5 repelling beads joined by 5 springs

Classical beads a to e move in three dimensions. Each of the springs ab, bc, bd, be, de has the energy r²/2, and each of the 10 pairs of beads adds 1/r, r being their distance. Springs can cross. Enclose the lowest energy E₀.

Bounds are rounded outwards (lower ones down, upper ones up), the best c down, and energies in other dimensions up. Gaps come from the printed bounds.

For any w > 0, 1/r ≥ m(w) − wr²/2 with m = (3/2)w^(1/3), and equality at w = 1/r³. Giving each pair a weight w leaves Σ m(w) plus a quadratic form in the positions, with the matrix Ω = L − L(w), where L is the springs' graph Laplacian and L(w) that of the weights. So Ω ⪰ 0 proves E₀ ≥ Σ m(w).

Equal weights. The degrees are 1, 4, 1, 2, 2, and det(λ − L) = λ(λ − 1)²(λ − 3)(λ − 5). Its lowest nonzero root, 1, must cover the eigenvalue 5w of L(w), so w = 0.2 and E₀ ≥ 8.77.

Paths. There are 5, 5 pairs at graph distances D = 1, 2. Try w = c/D³. By Cauchy–Schwarz a pair's r² is at most D times the sum of r² along a shortest path, so it loads each spring there by c/D², shared equally among such paths. The loads, divided by c, are
ab bc: 1 + 3/4 = 1.75
bd be: 1 + 2/4 = 1.5
de: 1
Loads up to 1 keep Ω ⪰ 0, so c ≈ 0.5714. The unrounded c gives m ≈ 1.2447, 0.6224 and E₀ ≥ 9.33. Testing Ω directly allows c = 0.6666, for 9.82.

Free weights. E is convex in the Gram matrix of the beads, so its minimum in 4 dimensions is easy to find, and its unrounded distances give the best w, here rounded down.
pairs | D | r | w | m
ab bc | 1 | 1.246 | 0.517 | 1.2039
bd be | 1 | 1.160 | 0.64 | 1.2927
de | 1 | 0.976 | 1.07 | 1.5342
ac | 2 | 1.934 | 0.138 | 0.7751
ad ae cd ce | 2 | 2.133 | 0.103 | 0.7031
Ω has the diagonal 0.139, 1.686, 0.139, 0.084, 0.084, and exact elimination finds only the positive pivots 0.139, 0.008, 0.0004, 0.007. So E₀ ≥ 10.1149. Weights of 14 digits (<0.01 s) give 10.120162, and with the best of 150 descents in 3D,
10.120162 ≤ E₀ ≤ 10.120163.

Relative to the upper bound, the gap is 13% with equal weights, 7.8% with paths, 3.0% with the best c and under 0.0001% with free weights. The relaxed optimum spans 3 dimensions (numerically), with Σx² = 3.39, 1.87, 0.476 along its principal axes. The best energies found in 1D (11.4852) and in 2D (10.1486) obey the same bound.